Two biased qubits with Heisenberg exchange, and one mode with transverse coupling

With Pauli matrices X, Y, Z and an untruncated oscillator a, in units of a's quantum,
H = 0.25(X₁ + X₂) + 1.5(Z₁ + Z₂) − 0.5(X₁X₂ + Y₁Y₂ + Z₁Z₂) + a†a + 0.5X₂(a + a†).
Bound the ground energy E from below, by sums of squares and by constraints on the ground state's moments.

Bounds are rounded outwards (lower ones down, upper ones up). Gaps and percentages come from the printed numbers, unless stated otherwise.

H is real. A Ritz state with up to 6 quanta gives E ≤ −3.60156400, which is S ≈ 0.0602 below the uncoupled level at −3.5414. Dropping the square A†A with A = 0.5X₂ + a leaves −0.25 + 0.25(X₁ + X₂) + 1.5(Z₁ + Z₂) − 0.5(X₁X₂ + Y₁Y₂ + Z₁Z₂), so E ≥ −3.7914, a gap of 3.2 S.

Any other squares A†A may be dropped too, if what remains acts on the qubits alone. Letting A combine a, a† and qubit operators of the same symmetry gives −3.6028, closing 99% of that gap. Further terms in A, the best pair first, with the runners-up in brackets:
Z₁Z₂a and Z₁Z₂a†: −3.60172, 99.9% closed (in their place, the pair with Z₂a would reach about −3.60174 and that with X₁X₂a −3.60224).

Pruned and rounded, such a certificate is H = R + Σ Qᵢⱼvᵢ†vⱼ, with Q positive semidefinite and given by its lower triangle:
v = (X₂, iY₂, Z₂, iZ₁Y₂, a, a†, Z₁Z₂a),
Q = [0.962; −0.938, 0.93; −0.149, 0.156, 0.032; −0.002, 0.002, 0, 0.001; 0.311, −0.192, 0.035, 0, 0.957; 0.189, −0.192, −0.035, 0, 0, 0.042; 0, 0, 0, 0, 0, 0, 0.001].
Expanding reproduces H's terms with oscillators, here up to adjoints:
X₂a: 0.311 + 0.189 = 0.5
a†a: 0.957 + 0.042 + 0.001 = 1
iY₂a: 0.192 − 0.192 = 0
Z₂a: 0.035 − 0.035 = 0
What remains is R = −1.967 + 0.25X₁ + 1.496Z₁ − 0.062X₂ − 0.376Z₂ − 0.5(X₁X₂ + Y₁Y₂) − 0.504Z₁Z₂, whose lowest eigenvalue gives E ≥ −3.609. This short version closes 96% of the first gap.

Allowing every A that is linear in the oscillator is the same as minimizing ⟨H⟩ over moments of degree 2 with all ⟨A†A⟩ ≥ 0, and gives −3.6015735. An eigenstate also has ⟨[H, O]⟩ = 0, which that optimum violates. Of the most violated cases, these four gain most, with shares from unrounded bounds:
[H, X₁X₂a²] = −X₁a − 2X₁X₂a² + 3i(X₁Y₂a² + Y₁X₂a²) has the mean 0.020. Imposed alone, it closes 79% of what is left.
[H, iY₁X₂a²] = −iY₁a + Z₁a² − Z₂a² + 3(X₁X₂a² − Y₁Y₂a²) − 2iY₁X₂a² − 0.5Z₁X₂a² has the mean −0.019. Imposed alone, it closes 76% of what is left.
[H, iY₁X₂a†a] = 0.5i(Y₁a − Y₁a†) + Z₁a†a − Z₂a†a + 3(X₁X₂a†a − Y₁Y₂a†a) − 0.5Z₁X₂a†a has the mean −0.0022. Imposed alone, it closes 56% of what is left.
[H, X₁Z₂a] = −0.5iX₁Y₂ − i(Y₁a − Y₂a) − 0.5iX₁Y₂a − X₁Z₂a + 3iY₁Z₂a − i(X₁Y₂a² + X₁Y₂a†a) has the mean −0.0023. Imposed alone, it closes 12% of what is left.
A ground state has ⟨O†[H, O]⟩ ≥ 0 as well, since O cannot lower its energy. One case limits the fourth moment:
O = a²: ⟨X₂a†²a + 2a†²a²⟩ ≤ 0.

In the table O runs over the products whose commutator fits the degree, and ⟨Oᵢ†[H, Oⱼ]⟩ is a positive matrix. A row keeps the bound from a subset of its constraints if that came out higher.
constraints | moments | lower bound | gap/S | time
degree 2: squares | 51 | −3.6015735 | 1.6e-4 | 20 ms
and [H, O] | 51 | −3.60156401* | 1.7e-7 | 20 ms
and O†[H, O] | 51 | −3.60156401* | 1.7e-7 | 50 ms
degree 4: squares alone | 125 | −3.6015735 | 1.6e-4 | 50 ms
and O†[H, O] for O = a² | 125 | −3.60156403* | 5.0e-7 | 50 ms
and [H, O] | 125 | −3.60156401* | 1.7e-7 | 60 ms
and O†[H, O] | 125 | −3.60156401* | 1.7e-7 | 0.2 s
*Proved, but the solver was too inaccurate to tell whether these constraints give more.
Squares of degree 4 alone gain nothing, as their quartic terms cannot cancel. The solver's residuals are bounded with the ground state's ‖aᵏψ‖ ≤ 0.5ᵏ, which follows from taking those powers for O. Maximizing ⟨H⟩ under the last row's constraints gives E ≤ −3.6015640 with no trial state.

With ⟨H⟩ held below the Ritz bound, the sixth row encloses these moments of the equal mixture of ground states:
moment | first row's optimum (uncertified) | proved
⟨X₁⟩ | −0.174 | [−0.1740, −0.1739]
⟨Z₁⟩ | −0.984 | [−0.9839, −0.9838]
⟨X₂⟩ | −0.200 | [−0.1996, −0.1995]
⟨Z₂⟩ | −0.958 | [−0.9577, −0.9576]
⟨X₁X₂⟩ | 0.042 | [0.0422, 0.0423]
⟨Y₁Y₂⟩ | 0.001 | [0.0009, 0.0010]
⟨Z₁Z₂⟩ | 0.942 | [0.9423, 0.9424]
⟨X₂a⟩ | −0.127 | [−0.1274, −0.1273]
⟨a²⟩ | 0.064 | [0.0636, 0.0637]